From DQ towards DQG, one inequality at a time: triplet CoS⁺, (6e, 7o)

The bond length is set to 2.00 Å. H is the Coulomb Hamiltonian of 6 electrons in the 7 natural orbitals of a ³A₂ CASSCF/cc-pVDZ solution, with 18 inner orbitals (10 a₁, 4 b₁, 4 b₂) kept full. This finite model is defined by its integrals in double precision, and its lower bounds say nothing about the continuum.

Orbitals (C2v labels; outer means beyond the valence shells):
1 (a₂): Co 3dδ
2 (b₁), 3 (b₂): S 3pπ
4 (a₁): Co 3dσ
5 (a₁): Co 3dδ
6 (b₁), 7 (b₂): outer Co f

The determinant Φ with occupations |2201100⟩ and unpaired spins up lies at −1778.5463 hartree. E is H's lowest triplet eigenvalue, in millihartree (mEh) from there, and −E will be called the correlation energy. Starting from the DQ lower bound, how much does each short violated inequality of type G buy?

Energy bounds are rounded outwards (lower ones down, upper ones up). The gaps and percentages that follow come from the printed numbers.

⟨H⟩ is linear in the one- and two-electron density matrices (the moments), so its minimum under conditions that every state obeys is a lower bound, here certified in interval arithmetic. The minimizing moments are called the optimum. With annihilators a, occupations n = a†a and their total N, ⟨B†B⟩ ≥ 0 for any linear combination B of monomials aa (D), a†a† (Q) or a†a (G). With S_z = S = 1, the sum rules are ⟨X(N↑ − 4)⟩ = ⟨X(N↓ − 2)⟩ = ⟨XS₊⟩ = 0 for X = 1 or a†a.

Full CI (150 ³A₂ functions) gives a state Ψ with the leading weights |2111100⟩ 0.9986, |1111011⟩ 0.0007, |0111120⟩ 0.0002, |0111102⟩ 0.0002 and occupations 1.998, 1.000, 1.000, 1.000, 0.999, 0.001, 0.001. By symmetry Φ has no weight in it, so the correlation energy here includes a change of configuration. Another triplet lies only about 5.4 mEh higher, so an optimum may resemble a mixture of states more than Ψ. Ψ proves E ≤ −80.60 and is numerically exact, so a lower bound's gap to that is its own slack. DQ gives E ≥ −438.6, a gap of 444% of the correlation energy, and DQG gives E ≥ −96.31 (19%, in 0.2 s). Each step below finds a few monomials that expose a violation in the last optimum, imposes the condition on all their combinations (a small block of its matrix), and minimizes again. Progress is given as a share of the way from DQ to DQG. Moments are uncertified, and those of the DQ optimum include the occupations 1.786, 1.000, 1.000, 1.000, 1.202, 0.006, 0.006.

Step 1. The optimum violates G on orbitals 2 [S 3pπ], 4 [Co 3dσ] and 5 [Co 3dδ]. Take B₁ = a†₅↑a₂↓ and B₂ = a†₄↑a₂↓.
rounded mean of | Ψ | DQ
B₁†B₁ = n₂↓(1−n₅↑) = n₂↓ − n₂↓n₅↑ | 0.000 | −0.115
B₂†B₂ = n₂↓(1−n₄↑) = n₂↓ − n₂↓n₄↑ | 0.000 | −0.116
B₁†B₂ = −n₂↓a†₄↑a₅↑ | 0.000 | 0.344
The last column's −0.116 for B₂ is already impossible, and the cross term makes it worse. For B = B₁ − B₂, ⟨B†B⟩ = −0.115 − 0.116 − 2×0.344 = −0.919, against 0.000 in Ψ. Then E ≥ −436.0, up by 2.6, and 0.8% of the way.

Step 2. The optimum violates G on orbitals 1 [Co 3dδ] and 2 [S 3pπ]. For B = a†₁↑a₂↓, B†B = (1−n₁↑)n₂↓ = n₂↓ − n₁↑n₂↓ has the rounded mean 0.000 in Ψ, but −0.227 in that optimum. Then E ≥ −432.8, up by 3.2, and 1.7% of the way.

Step 3. The optimum violates G on orbitals 2 [S 3pπ], 4 [Co 3dσ] and 5 [Co 3dδ]. Take B₁ = a†₂↑a₅↓ and B₂ = a†₂↑a₄↓.
rounded mean of | Ψ | after step 2
B₁†B₁ = (1−n₂↑)n₅↓ = n₅↓ − n₂↑n₅↓ | 0.000 | −0.053
B₂†B₂ = (1−n₂↑)n₄↓ = n₄↓ − n₂↑n₄↓ | 0.000 | −0.107
B₁†B₂ = (1 − n₂↑)a†₅↓a₄↓ | 0.000 | 0.283
The last column's −0.107 for B₂ is already impossible, and the cross term makes it worse. For B = B₁ − B₂, ⟨B†B⟩ = −0.053 − 0.107 − 2×0.283 = −0.726, against 0.000 in Ψ. Then E ≥ −430.5, up by 2.3, and 2.4% of the way.

Step 4. The optimum violates G on orbitals 3 [S 3pπ] and 4 [Co 3dσ]. For B = a†₃↑a₄↓, B†B = (1−n₃↑)n₄↓ = n₄↓ − n₃↑n₄↓ has the rounded mean 0.000 in Ψ, but −0.281 in that optimum. Then E ≥ −413.7, up by 16.8, and 7.3% of the way.

Step 5. The optimum violates G on orbitals 3 [S 3pπ] and 5 [Co 3dδ]. For B = a†₅↑a₃↓, B†B = n₃↓(1−n₅↑) = n₃↓ − n₃↓n₅↑ has the rounded mean 0.000 in Ψ, but −0.262 in that optimum. Then E ≥ −412.2, up by 1.5, and 7.7% of the way.

Step 6. The optimum violates G on orbitals 1 [Co 3dδ], 2, 3 [S 3pπ] and 4 [Co 3dσ]. Take B₁ = a†₃↑a₁↓ and B₂ = a†₂↑a₄↓.
rounded mean of | Ψ | after step 5
B₁†B₁ = n₁↓(1−n₃↑) = n₁↓ − n₁↓n₃↑ | 0.250 | 0.130
B₂†B₂ = (1−n₂↑)n₄↓ = n₄↓ − n₂↑n₄↓ | 0.000 | 0.000
B₁†B₂ = a†₁↓a₃↑a†₂↑a₄↓ = a†₁↓a†₂↑a₄↓a₃↑ | 0.000 | −0.281
In the last column B₂ has a mean square of about zero, which by Cauchy–Schwarz leaves no room for such a cross term. For B = B₁ + B₂, ⟨B†B⟩ = 0.130 + 0.000 − 2×0.281 = −0.432, against 0.250 in Ψ. Then E ≥ −411.3, up by 0.9, and 8.0% of the way.

Step 7. The optimum violates G on orbitals 3 [S 3pπ] and 4 [Co 3dσ]. For B = a†₄↑a₃↓, B†B = n₃↓(1−n₄↑) = n₃↓ − n₃↓n₄↑ has the rounded mean 0.000 in Ψ, but −0.175 in that optimum. Then E ≥ −408.8, up by 2.5, and 8.7% of the way.

Step 8. The optimum violates G on orbitals 1 [Co 3dδ] and 3 [S 3pπ]. For B = a†₁↑a₃↓, B†B = (1−n₁↑)n₃↓ = n₃↓ − n₁↑n₃↓ has the rounded mean 0.000 in Ψ, but −0.287 in that optimum. Then E ≥ −330.9, up by 77.9, and 31% of the way.

Step 9. The optimum violates G on orbitals 3 [S 3pπ] and 5 [Co 3dδ]. For B = a†₃↑a₅↓, B†B = (1−n₃↑)n₅↓ = n₅↓ − n₃↑n₅↓ has the rounded mean 0.000 in Ψ, but −0.248 in that optimum. Then E ≥ −329.3, up by 1.6, and 32% of the way.

Step 10. The optimum violates G on orbitals 1 [Co 3dδ], 2, 3 [S 3pπ] and 5 [Co 3dδ]. Take B₁ = a†₂↑a₅↓ and B₂ = a†₃↑a₁↓.
rounded mean of | Ψ | after step 9
B₁†B₁ = (1−n₂↑)n₅↓ = n₅↓ − n₂↑n₅↓ | 0.000 | 0.000
B₂†B₂ = n₁↓(1−n₃↑) = n₁↓ − n₁↓n₃↑ | 0.250 | 0.000
B₁†B₂ = a†₅↓a₂↑a†₃↑a₁↓ = a†₃↑a†₅↓a₂↑a₁↓ | −0.005 | −0.161
For B = B₁ + B₂, the last column gives ⟨B†B⟩ = 0.000 + 0.000 − 2×0.161 = −0.322, against 0.240 in Ψ. Then E ≥ −329.2, up by 0.1, and 32% of the way.

Some later steps, taken in the same way:
step | type | the block's lowest eigenvalue | E ≥ | of the way | gap over −E
15 | G | −0.088 | −328.2 | 32% | 307%
20 | G | −0.14 | −277.7 | 47% | 245%
30 | G | −0.017 | −262.6 | 51% | 226%
40 | G | −0.012 | −256.8 | 53% | 219%

At step 10, withdrawing the block of step 1, 2, 3, 4, 5, 6, 7, 8, 9 or 10 would cost 83.8, 78.4, 0.7, 1.2, 82.0, 0.4, 79.7, 78.3, 1.5 or 0.1 mEh. After step 40, the whole matrix still has an eigenvalue of −0.24 in G.